Ground-state bootstrap of an anharmonic well in a magnetic field

A spinless particle of unit mass and charge moves in ℝ², with ħ = 1, in a uniform field B = 3 across the plane. H = ½(p − A)² + V, with A = ½B(−y, x) and
  V = 2x² + 0.25x⁴ + 0.5y⁴ − 2x − 0.25x²y².
Bound the ground energy E₀ on both sides.

Bounds, including those on V and trial energies, are rounded outwards (lower ones down, upper ones up). Widths, growth factors and percentages come from the printed numbers, and keep two significant digits.

Expanded,
  H = 0.5p_x² + 0.5p_y² − 1.5xp_y + 1.5yp_x + 0.25x⁴ − 0.25x²y² + 0.5y⁴ + 3.125x² + 1.125y² − 2x.
Means are averaged over the symmetry y → −y with complex conjugation. The equations of motion are
  i[H, x] = p_x + 1.5y
  i[H, y] = p_y − 1.5x
  i[H, p_x] = 1.5p_y − x³ + 0.5xy² − 6.25x + 2
  i[H, p_y] = −1.5p_x + 0.5x²y − 2y³ − 2.25y
and stationarity gives
  O = y: ⟨p_y⟩ − 1.5⟨x⟩ = 0
  O = p_x: 1.5⟨p_y⟩ − ⟨x³⟩ + 0.5⟨xy²⟩ − 6.25⟨x⟩ + 2 = 0
  O = xy: ⟨xp_y⟩ + ⟨yp_x⟩ − 1.5⟨x²⟩ + 1.5⟨y²⟩ = 0
  O = xp_x: ⟨p_x²⟩ + 1.5⟨xp_y⟩ + 1.5⟨yp_x⟩ − ⟨x⁴⟩ + 0.5⟨x²y²⟩ − 6.25⟨x²⟩ + 2⟨x⟩ = 0
  O = yp_y: ⟨p_y²⟩ − 1.5⟨xp_y⟩ − 1.5⟨yp_x⟩ + 0.5⟨x²y²⟩ − 2⟨y⁴⟩ − 2.25⟨y²⟩ = 0
No operator lowers the ground energy, so ⟨O†[H, O]⟩ ≥ 0:
  O = x − iy: −⟨xp_y⟩ + ⟨yp_x⟩ + 1.5⟨x²⟩ + 1.5⟨y²⟩ + 1 ≥ 0
  O = p_x + ip_y: −1.5⟨p_x²⟩ − 1.5⟨p_y²⟩ + ⟨x³p_y⟩ + 0.5⟨x²yp_x⟩ − 0.5⟨xy²p_y⟩ − 2⟨y³p_x⟩ + 6.25⟨xp_y⟩ − 2.25⟨yp_x⟩ − 2⟨p_y⟩ + 1.25⟨x²⟩ + 2.75⟨y²⟩ + 4.25 ≥ 0
  O = p_x − ip_y: 1.5⟨p_x²⟩ + 1.5⟨p_y²⟩ − ⟨x³p_y⟩ − 0.5⟨x²yp_x⟩ + 0.5⟨xy²p_y⟩ + 2⟨y³p_x⟩ − 6.25⟨xp_y⟩ + 2.25⟨yp_x⟩ + 2⟨p_y⟩ + 1.25⟨x²⟩ + 2.75⟨y²⟩ + 4.25 ≥ 0
  O = p_x − ix: −⟨p_x²⟩ + 1.5⟨xp_y⟩ − 1.5⟨yp_x⟩ − ⟨x⁴⟩ + 0.5⟨x²y²⟩ − 4.75⟨x²⟩ − 0.25⟨y²⟩ + 2⟨x⟩ + 3.625 ≥ 0
  O = p_y − iy: −⟨p_y²⟩ + 1.5⟨xp_y⟩ − 1.5⟨yp_x⟩ + 0.5⟨x²y²⟩ − 2⟨y⁴⟩ − 0.25⟨x²⟩ + 0.75⟨y²⟩ + 1.625 ≥ 0
Products of x and p are Weyl-ordered.

The lowest Landau level and V ≥ −0.488, which a sum of squares proves, give E₀ ≥ 1.012. With mixed moments, H equals 1.53 + v†Gv, where the positive pivots of G's Gaussian elimination show that it is a sum of squares:
  v = (p_y, ip_x, y², x², iy, x, 1), G = [0.5, −0.3563, 0, 0, −0.8218, −0.75, 0; −0.3563, 0.5, −0.0367, 0.0734, 0.75, 1.216, −0.3156; 0, −0.0367, 0.5, −0.125, −0.0245, 0, −0.1686; 0, 0.0734, −0.125, 0.25, 0.049, 0, −0.0375; −0.8218, 0.75, −0.0245, 0.049, 1.4622, 1.688, −0.2108; −0.75, 1.216, 0, 0, 1.688, 3.2, −0.9266; 0, −0.3156, −0.1686, −0.0375, −0.2108, −0.9266, 0.5078], pivots ≈ 0.50, 0.25, 0.49, 0.20, 0.0017, 0.0064, 0.0081
So E₀ ≥ 1.53.

By themselves, squares O†O with O above weight 2 add nothing, since their leading terms can't cancel. They count in the rows that impose both ⟨O†O⟩ ≥ 0 and ⟨O†[H, O]⟩ ≥ 0. The weights are 1 for x and y and 2 for each momentum. The table has the least and greatest ⟨H⟩ that the constraints allow, for all O up to a weight, from exactly checked semidefinite duals. The width between them is relative to E₀ − min V ≈ 2.16.

constraints | free moments | lower | upper | width | seconds
squares only | 16 | 1.53 | none | — | 0.02
both, weight 2 | 13 | 1.53 | 1.89 | 0.17 | 0.04
both, weight 3 | 27 | 1.6663 | 1.682 | 0.0073 | 0.1
both, weight 4 | 43 | 1.6674522 | 1.667535 | 3.8×10⁻⁵ | 0.4
both, weight 5 | 70 | 1.66745693 | 1.66745697 | 1.9×10⁻⁸ | 2

A trial state with 46 oscillator states a mode gives E₀ ≤ 1.66745695. With constraints left out at weight 3, each bound's distance from the opposite end of the best interval, [1.66745693, 1.66745695], grows by the factor in brackets:

restriction | lower | upper
momenta appear in no product | 1.6602 (×6.3) | 1.88 (×15)
no O above weight 2 mixes variables | 1.6599 (×6.5) | 1.689 (×1.5)
⟨O†[H, O]⟩ ≥ 0 only to weight 2, stationarity kept | 1.53 (×120) | 1.89 (×15)
⟨O†O⟩ only to weight 2 | 1.594 (×63) | 1.88 (×15)

With ⟨H⟩ at most the trial state's energy, the constraints bound other means, beside uncertified values.

mean of | certified at weight 3 | an optimum with squares only
L = xp_y − yp_x | [0.3550, 0.3630] | 0.47
x² + y² | [0.6745, 0.6801] | 0.79
x | [0.44061, 0.44094] | 0.45
x² − y² | [0.0494, 0.0548] | −0.064
(x² + y²)² | [0.8172, 0.8256] | 0.76

The trial states (x + iy)ᵐ exp(−(x² + y²)/4v) have energies
  m = 0: 0.25/v + 4.25v + 2v² ≤ 2.169 at v = 0.22
  m = 1: 0.5/v − 1.5 + 8.5v + 6v² ≤ 2.931 at v = 0.21
At B = 0, weight 3 and a trial state put the ground energy in [1.1118, 1.1140], so the diamagnetic shift is in [0.55345, 0.55566]. Keeping the zero-field state adds B²⟨x² + y²⟩/8 ≈ 0.885, which is 59% above the shift's upper bound. In other fields, at weight 3:

B | E₀ | ⟨xp_y − yp_x⟩
1.5 | [1.264, 1.285] | [0.165, 0.185]
4.5 | [2.219, 2.232] | [0.535, 0.581]
6 | [2.8537, 2.8633] | [0.733, 0.797]